Error bounds on the C7–C9 spin correlation in tetracyanoethylene

Tetracyanoethylene, C₆N₄, has the SMILES N#CC(C#N)=C(C#N)C#N, whose order numbers its heavy atoms. It is held planar, with these (y, z) in Å and their images under y → −y and z → −z: N1 (−2.06, −2.20), C2 (−1.43, −1.22), C3 (−0.69, 0). Ĥ is the Coulomb Hamiltonian of 10 π electrons (54 more are frozen) in 10 orbitals: π₁² π₂² π₃² π₄² π₅² of Hartree–Fock (RHF) in cc-pVDZ, and the 5 virtual π combinations closest to the STO-3G space. Its rounded integrals define a finite-basis problem, not the continuum one. Energies are in mEh, with totals counted from E(RHF) = −444.941 Eh. The Fock levels are π₁ −652 (25% each on C3 and C6), π₂ −568, π₃ −539, π₄ −530, π₅ −434 (21% each on C3 and C6), π₆ −3 (28% each on C3 and C6), π₇ 238, π₈ 250, π₉ 308 and π₁₀ 414 (18% each on C3 and C6). Percentages are uncertified weights of orbitals on atoms and, below, of vectors in excitations i → a of the RHF determinant (only the largest are listed).

ψ is the lowest of 4936 ¹Ag states (in D₂h), and A is the C7–C9 spin correlation, the scalar product of the π spins on the two atoms, averaged over its D₂h images. Operators are projected on these states. Atomic orbitals are the valence STO-3G functions, projected on the active orbitals and Löwdin-orthogonalized. Enclose ⟨A⟩ in ψ from the means E, a and standard deviations σ, Δ of Ĥ, A in trial states φ: the normalized Møller–Plesset wavefunctions through a given order. A sharp floor under the second level may be used. Bounds are rounded outwards. Widths are taken from the printed bounds; other table entries, intermediate steps and diagnostics use unrounded values.

As an exception, ratios quoted in the text come from the printed numbers. Bounds on sin θ are rounded up, and the worst-case cos θ down.

On the ¹Ag states, verified factorizations give A₋ = −0.75 ≤ A ≤ A₊ = 0.25. The determinant's Δ² = 0.153² is 9.3% π₃ π₄ → π₇ π₈, 7.6% π₃ π₄ → π₉ π₁₀ and 7.6% π₁ π₂ → π₇ π₈, and its σ² = 345² is 5.8% π₃ π₄ → π₇ π₈, 5.2% π₁ π₅ → π₆ π₁₀ and 4.1% π₂ π₃ → π₈ π₉. The second ¹Ag level (31% π₂ → π₆), rounded down, is β = 172. A verified Cholesky factorization of Ĥ − β plus a rank-one term proves that only ψ lies below it (this step needs the whole matrix, and is not timed below).

Write ψ = φ cos θ + χ sin θ, with χ ⊥ φ. Any admixture of levels above β adds to the spread of φ's energy, so (Temple, Eckart) tan θ ≤ σ/(β − E), which for order 1 is 163.3/(172 + 108.6): at worst, sin θ = 0.5030 and cos θ = 0.8642. If B ⪰ 0 has mean b in φ, Cauchy–Schwarz gives ⟨B⟩ ≥ ⟨ψ|B|φ⟩²/b ≥ (b cos θ − Δ sin θ)²/b for a positive bracket (Weinhold). Here a = 0.0004 and Δ = 0.1771. For B = A + 0.75 the bracket is 0.750×0.8642 − 0.1771×0.5030 = 0.559, so ⟨A⟩ ≥ −0.75 + 0.559²/0.750 ≈ −0.34. For B = 0.25 − A the bracket is 0.250×0.8642 − 0.1771×0.5030 = 0.127, so ⟨A⟩ ≤ 0.25 − 0.127²/0.250 ≈ 0.19.

The same steps for each trial state, with the milliseconds taken to find it, give:
φ | dimension | ms | E | σ | a | Δ | sin θ ≤ | lower | upper
RHF | 1 | <0.1 | 0.0 | 345 | −7×10⁻⁵ | 0.153 | 0.896 | −0.70 | A₊
order 1 | 98 | 18 | −108.6 | 163 | 0.0004 | 0.177 | 0.503 | −0.34 | 0.19
order 2 | 1694 | 34 | −131.6 | 95.0 | 0.001 | 0.188 | 0.299 | −0.17 | 0.12
order 3 | 4414 | 51 | −138.3 | 57.5 | 0.001 | 0.193 | 0.183 | −0.10 | 0.08
order 4 | 4929 | 68 | −140.4 | 34.3 | 0.002 | 0.196 | 0.110 | −0.050 | 0.046
order 6 | 4936 | 100 | −141.4 | 11.4 | 0.002 | 0.197 | 0.0365 | −0.014 | 0.017
order 8 | 4936 | 130 | −141.5 | 3.55 | 0.0024 | 0.198 | 0.0114 | −0.0022 | 0.0069

Every interval contains the RHF value, −0.00007, so the direction of the correlation shift is not decided. The sign of ⟨A⟩ is left open. The width at order 8 is 3.4 times 0.00267, the distance from RHF's −0.00007 to the uncertified true 0.00260.

Diagonalization (uncertified) gives E₀ = −141.47 and ⟨A⟩ = 0.00260, and locates the slack. For some of the trial states, the table compares the bound on sin θ that an exact E₀ would allow with the true value, and then shows what the error χ is made of and how much it changes ⟨A⟩:
φ | E − E₀ | Eckart's √((E − E₀)/(β − E₀)) | true sin θ | χ | cosine of χ and (A − a)φ | linear term, sin 2θ ⟨χ, Aφ⟩ | ⟨A⟩ − a
order 1 | 33 | 0.33 | 0.21 | 71% doubles | 0.021 | 0.0015 | 0.0022
order 2 | 9.8 | 0.18 | 0.12 | 52% doubles | 0.034 | 0.0015 | 0.0018
order 3 | 3.2 | 0.11 | 0.064 | 43% quadruples | 0.051 | 0.0013 | 0.0014
order 4 | 1.0 | 0.058 | 0.035 | 46% quadruples | 0.070 | 0.00098 | 0.0010
order 6 | 0.10 | 0.019 | 0.011 | 39% quadruples | 0.11 | 0.00050 | 0.00051

At order 2, the bound on sin θ is 2.5 times the truth: it allows for an error only 313 above E₀, while the root-mean-square excitation is 828.

With order 8's sin θ ≤ 0.0114, the same quantity at some other places (* averaged over equivalent places) is bounded too:
place | range | RHF | a | Δ | lower | upper
N1–C2* | [−0.75, 0.25] | −0.3427 | −0.4645 | 0.184 | −0.4688 | −0.4602
C2–C3* | [−0.5, 0.25] | −0.0309 | −0.0529 | 0.163 | −0.0567 | −0.0491
C3–C6 | [−0.75, 0.25] | −0.265 | −0.385 | 0.385 | −0.394 | −0.375
N1–C3* | [−0.5, 0.25] | −9×10⁻⁶ | 0.0294 | 0.134 | 0.0262 | 0.0325
N1–C4* | [−0.75, 0.25] | −0.0007 | −0.0042 | 0.197 | −0.0088 | 0.0003
N1–N5* | [−0.75, 0.25] | −3×10⁻⁵ | 0.0057 | 0.203 | 0.0010 | 0.0104
N1–C6* | [−0.5, 0.25] | −0.0238 | −0.0582 | 0.160 | −0.0619 | −0.0545

This proves the order N1–C2 < C3–C6 < {N1–C6, C2–C3} < {N1–C4, C7–C9, N1–N5} < N1–C3.